LiH³⁺ in a hard spheroid

Let r₁ and r₂ be the distances from z = −1 and z = 1 on the axis. An electron is kept to r₁ + r₂ < 3, with ψ = 0 on the boundary and H = −½∇² − 1/r₁ − 3/r₂, in atomic units. Enclose E, the lowest level with L_z = 2, in the 3D continuum.

Bounds are rounded outwards (lower ones down, upper ones up), as are the least and greatest ratios before they are added. Gaps come from the printed numbers.

Removing the wall and merging the charges gives E ≥ −8/9.

With ξ, η = (r₁ ± r₂)/2 and ψ = (x + iy)² f(ξ)g(η), 2r₁r₂(H − ε)ψ/ψ = α(ξ) + β(η), where
  αf = (1 − ξ²)f″ − 6ξf′ − (2εξ² + 8ξ)f,
  βg = (η² − 1)g″ + 6ηg′ + (2εη² − 4η)g.
For positive f and g that vanish at the wall, min α + min β ≥ 0 proves E ≥ ε, and max α + max β ≤ 0 proves E ≤ ε, since (H − ε)ψ/ψ then has one sign (Barta). Put ξ = 1 + ½t in f and η = 1 − 2t in g, with derivatives in t from now on. When a quotient's numerator and denominator are expanded in t^j(1 − t)^(n − j), it is a weighted mean of the ratios of their coefficients.

At ε = 8:
  αf = −(4t + t²)f″ − (12 + 6t)f′ − (24 + 20t + 4t²)f, and a finite α needs f″(1) = −(18/5)f′(1),
  f = (1 − t)(19 − 19t + 5t²) = 19 − 38t + 24t² − 5t³,
  α = (−8t + 64t² − 24t³ − 20t⁴)/(19 − 19t + 5t²),
  with ratios 0/19 ≈ 0.000, −8/57 ≈ −0.140, 40/62 ≈ 0.645, 80/29 ≈ 2.759, 12/5 ≈ 2.400.
  βg = −(t − t²)g″ − (3 − 6t)g′ + (12 − 56t + 64t²)g,
  g = 2 + 7t − 3t² − 10t³ + 7t⁵ − 2t⁶,
  β = (3 + 38t − 192t² + 256t³ + 123t⁴ − 110t⁵ − 548t⁶ + 560t⁷ − 128t⁸)/(2 + 7t − 3t² − 10t³ + 7t⁵ − 2t⁶),
  with ratios 3/2 ≈ 1.500, 62/23 ≈ 2.696, 158/102 ≈ 1.549, 70/231 ≈ 0.303, 63/290 ≈ 0.217, 600/204 ≈ 2.941, 422/77 ≈ 5.481, 44/14 ≈ 3.143, 2/1 ≈ 2.000.
Since −0.15 + 0.21 > 0, E ≥ 8.

At ε = 10:
  αf = −(4t + t²)f″ − (12 + 6t)f′ − (28 + 24t + 5t²)f,
  f = (1 − t)(19 − 19t + 5t²) = 19 − 38t + 24t² − 5t³,
  α = (−76 − 8t + 101t² − 25t³ − 25t⁴)/(19 − 19t + 5t²),
  with ratios −76/19 ≈ −4.000, −312/57 ≈ −5.474, −379/62 ≈ −6.113, −151/29 ≈ −5.207, −33/5 ≈ −6.600.
  βg = −(t − t²)g″ − (3 − 6t)g′ + (16 − 72t + 80t²)g,
  g = 3 + 13t + 4t² − 49t³ + 8t⁴ + 50t⁵ − 33t⁶ + 5t⁷,
  β = (9 + 38t + 159t² − 1400t³ + 2514t⁴ + 388t⁵ − 5981t⁶ + 6876t⁷ − 3000t⁸ + 400t⁹)/(3 + 13t + 4t² − 49t³ + 8t⁴ + 50t⁵ − 33t⁶ + 5t⁷),
  with ratios 9/3 ≈ 3.000, 119/40 ≈ 2.975, 787/216 ≈ 3.644, 1533/595 ≈ 2.576, 715/904 ≈ 0.791, 1317/783 ≈ 1.682, 1160/387 ≈ 2.997, 128/107 ≈ 1.196, 29/16 ≈ 1.813, 3/1 ≈ 3.000.
Since −4.00 + 3.65 < 0, E ≤ 10.

Polynomials fitted to flatten α and β do better, and are checked exactly. Numerical solutions guide the fits and each ε. The ranges are taken at ε ≈ E, and gaps are relative to the rise 9.74 above the free level for charge 4.
degree | range of α | range of β | lower | upper | relative gap | seconds
2 | 35 | 8.0 | 4 | 22 | 1.8 | 0.2
3 | 0.60 | 4.2 | 8.0 | 11.3 | 0.34 | 0.2
4 | 0.58 | 1.5 | 8.51 | 9.35 | 0.086 | 0.2
6 | 0.0026 | 0.13 | 8.825 | 8.876 | 0.0052 | 0.1
8 | 6.2e-6 | 0.0068 | 8.8478 | 8.8504 | 2.7e-4 | 0.2
11 | 1.2e-9 | 2.9e-5 | 8.849064 | 8.849076 | 1.2e-6 | 0.2
15 | 1.4e-14 | 8.8e-9 | 8.8490695759 | 8.8490695793 | 3.5e-10 | 0.3
α and β approach the separation constants −1.903 and 1.903 (uncertified).

Scaling the wall and both foci together:
focus's z | lower | upper
0.7 | 20.27443 | 20.27444
0.9 | 11.37407 | 11.37408
1 | 8.84906 | 8.84907
1.4 | 3.75942 | 3.75943